Overlapping pair projectors on a graph of eight sites and nine bonds

Each site has d states, and Pᵢⱼ projects two sites on the pair state (i,j) = Σₖ|kk⟩/√d. Enclose the lowest eigenvalue E₀ of
  (a) H = −4P₁₂ − 4P₂₃ − 4P₂₄ − 2P₃₅ − 3P₄₅ − 2P₄₆ − 4P₅₇ − 4P₆₇ − 4P₇₈, with d = 3
  (b) H = −4P₁₂ − 4P₂₃ − 2P₂₄ − 4P₃₅ − 4P₄₅ − 2P₄₆ − 2P₅₇ − 2P₆₇ − P₇₈, with d = 5
  (c) H = −2P₁₂ − P₂₃ − P₂₄ − P₃₅ − 2P₄₅ − P₄₆ − 3P₅₇ − P₆₇ − 2P₇₈, with d = 5

Bounds, including intermediate ones, are rounded outwards (lower ones down, upper ones up). Percentages come from the rounded numbers as printed.

(a) Giving each term its own lowest eigenvalue, E₀ ≥ −31. Two projectors that share a site obey PP′P = P/d², so their ranges overlap by 1/d. Divide each bond's coupling into weights w for its two ends. Around one site, Σ wP is then at most the top eigenvalue of the Gram matrix with diagonal w and other entries √(ww′)/d. That matrix is diagonal plus rank one, so a number λ, no less than any w, is at least that eigenvalue if Σ w/(dλ − (d − 1)w) ≤ 1. Split −H into the left sides of
  4P₁₂ + 4P₂₃ + (5/2)P₂₄ ≤ 5.98, as 4/9.94 + 4/9.94 + 2.5/12.94 ≤ 0.9981
  (3/2)P₂₄ + (3/2)P₄₅ + 2P₄₆ ≤ 2.82, as 1.5/5.46 + 1.5/5.46 + 2/4.46 ≤ 0.9979
  2P₃₅ + (3/2)P₄₅ + (3/2)P₅₇ ≤ 2.82, as 2/4.46 + 1.5/5.46 + 1.5/5.46 ≤ 0.9979
  (5/2)P₅₇ + 4P₆₇ + 4P₇₈ ≤ 5.98, as 2.5/12.94 + 4/9.94 + 4/9.94 ≤ 0.9981
So E₀ ≥ −88/5 = −17.6.

For an upper bound, take 2a + b + c with a = (1,2)(3,5)(4,6)(7,8), b = (1,2)(3,8)(4,5)(6,7), c = (1,6)(2,3)(4,5)(7,8). Two such products, drawn together, form loops, and overlap by d^(loops − pairs). Pᵢⱼ multiplies that by 1 if i and j are an odd number of steps apart on a loop, by 1/d if an even number, and by 1/d² if on different loops. So
  ⟨a|H|a⟩ = −(12 + 19/9) = −127/9
  ⟨a|b⟩ = 1/9, ⟨a|H|b⟩ = −(1/9)(23 + 8/9) = −215/81
  ⟨a|c⟩ = 1/9, ⟨a|H|c⟩ = −(1/9)(23 + 8/9) = −215/81
  ⟨b|H|b⟩ = −(11 + 20/9) = −119/9
  ⟨b|c⟩ = 1/9, ⟨b|H|c⟩ = −(1/9)(19 + 12/9) = −61/27
  ⟨c|H|c⟩ = −(11 + 20/9) = −119/9
and ⟨H⟩ = [4·(−127/9) + 4·(−215/81) + 4·(−215/81) − 119/9 + 2·(−61/27) − 119/9]/[4 + 4·(1/9) + 4·(1/9) + 1 + 2·(1/9) + 1] = −275/18 ≤ −15.2777.

Hence −17.6 ≤ E₀ ≤ −15.2777, a gap of 20% of the trial energy's depth below the spectrum's mean (at −31/9). Numerically (uncertified) E₀ ≈ −17.0820, so the upper bound has 78% of the slack.

(b) Term by term, E₀ ≥ −25. Split −H into the left sides of
  4P₁₂ + (7/2)P₂₃ + (3/2)P₂₄ ≤ 4.68, as 4/7.4 + 3.5/9.4 + 1.5/17.4 ≤ 0.9991
  (1/2)P₂₃ + (1/2)P₃₅ ≤ 0.6, as 0.5/1 + 0.5/1 = 1
  (1/2)P₂₄ + P₄₅ + P₄₆ ≤ 1.26, as 0.5/4.3 + 1/2.3 + 1/2.3 ≤ 0.9859
  (7/2)P₃₅ + 3P₄₅ + (3/2)P₅₇ ≤ 4.1, as 3.5/6.5 + 3/8.5 + 1.5/14.5 ≤ 0.9949
  P₄₆ + P₆₇ ≤ 1.2, as 1/2 + 1/2 = 1
  (1/2)P₅₇ + P₆₇ + P₇₈ ≤ 1.26, as 0.5/4.3 + 1/2.3 + 1/2.3 ≤ 0.9859
So E₀ ≥ −131/10 = −13.1.

For an upper bound, take 3a + b with a = (1,2)(3,5)(4,6)(7,8), b = (1,2)(3,6)(4,5)(7,8). So
  ⟨a|H|a⟩ = −(11 + 14/25) = −289/25
  ⟨a|b⟩ = 1/5, ⟨a|H|b⟩ = −(1/5)(15 + 10/25) = −77/25
  ⟨b|H|b⟩ = −(9 + 16/25) = −241/25
and ⟨H⟩ = [9·(−289/25) + 6·(−77/25) − 241/25]/[9 + 6·(1/5) + 1] = −59/5 = −11.8.

Hence −13.1 ≤ E₀ ≤ −11.8, a gap of 12% of the trial energy's depth below the spectrum's mean (at −1).

(c) Term by term, E₀ ≥ −14. Split −H into the left sides of
  2P₁₂ + P₂₃ + (1/2)P₂₄ ≤ 2.11, as 2/2.55 + 1/6.55 + 0.5/8.55 ≤ 0.9955
  (1/2)P₂₄ + P₄₅ + P₄₆ ≤ 1.26, as 0.5/4.3 + 1/2.3 + 1/2.3 ≤ 0.9859
  P₃₅ + P₄₅ + P₅₇ ≤ 1.4, as 1/3 + 1/3 + 1/3 = 1
  2P₅₇ + P₆₇ + 2P₇₈ ≤ 2.51, as 2/4.55 + 1/8.55 + 2/4.55 ≤ 0.9961
So E₀ ≥ −7.28.

For an upper bound, take a + b + c with a = (1,2)(3,5)(4,6)(7,8), b = (1,2)(3,8)(4,6)(5,7), c = (1,2)(3,6)(4,5)(7,8). So
  ⟨a|H|a⟩ = −(6 + 8/25) = −158/25
  ⟨a|b⟩ = 1/5, ⟨a|H|b⟩ = −(1/5)(9 + 5/25) = −46/25
  ⟨a|c⟩ = 1/5, ⟨a|H|c⟩ = −(1/5)(8 + 6/25) = −206/125
  ⟨b|H|b⟩ = −(6 + 8/25) = −158/25
  ⟨b|c⟩ = 1/25, ⟨b|H|c⟩ = −(1/25)(12 + 2/25) = −302/625
  ⟨c|H|c⟩ = −(6 + 8/25) = −158/25
and ⟨H⟩ = [−158/25 + 2·(−46/25) + 2·(−206/125) − 158/25 + 2·(−302/625) − 158/25]/[1 + 2·(1/5) + 2·(1/5) + 1 + 2·(1/25) + 1] ≤ −6.9336.

Hence −7.28 ≤ E₀ ≤ −6.9336, a gap of 5.4% of the trial energy's depth below the spectrum's mean (at −14/25).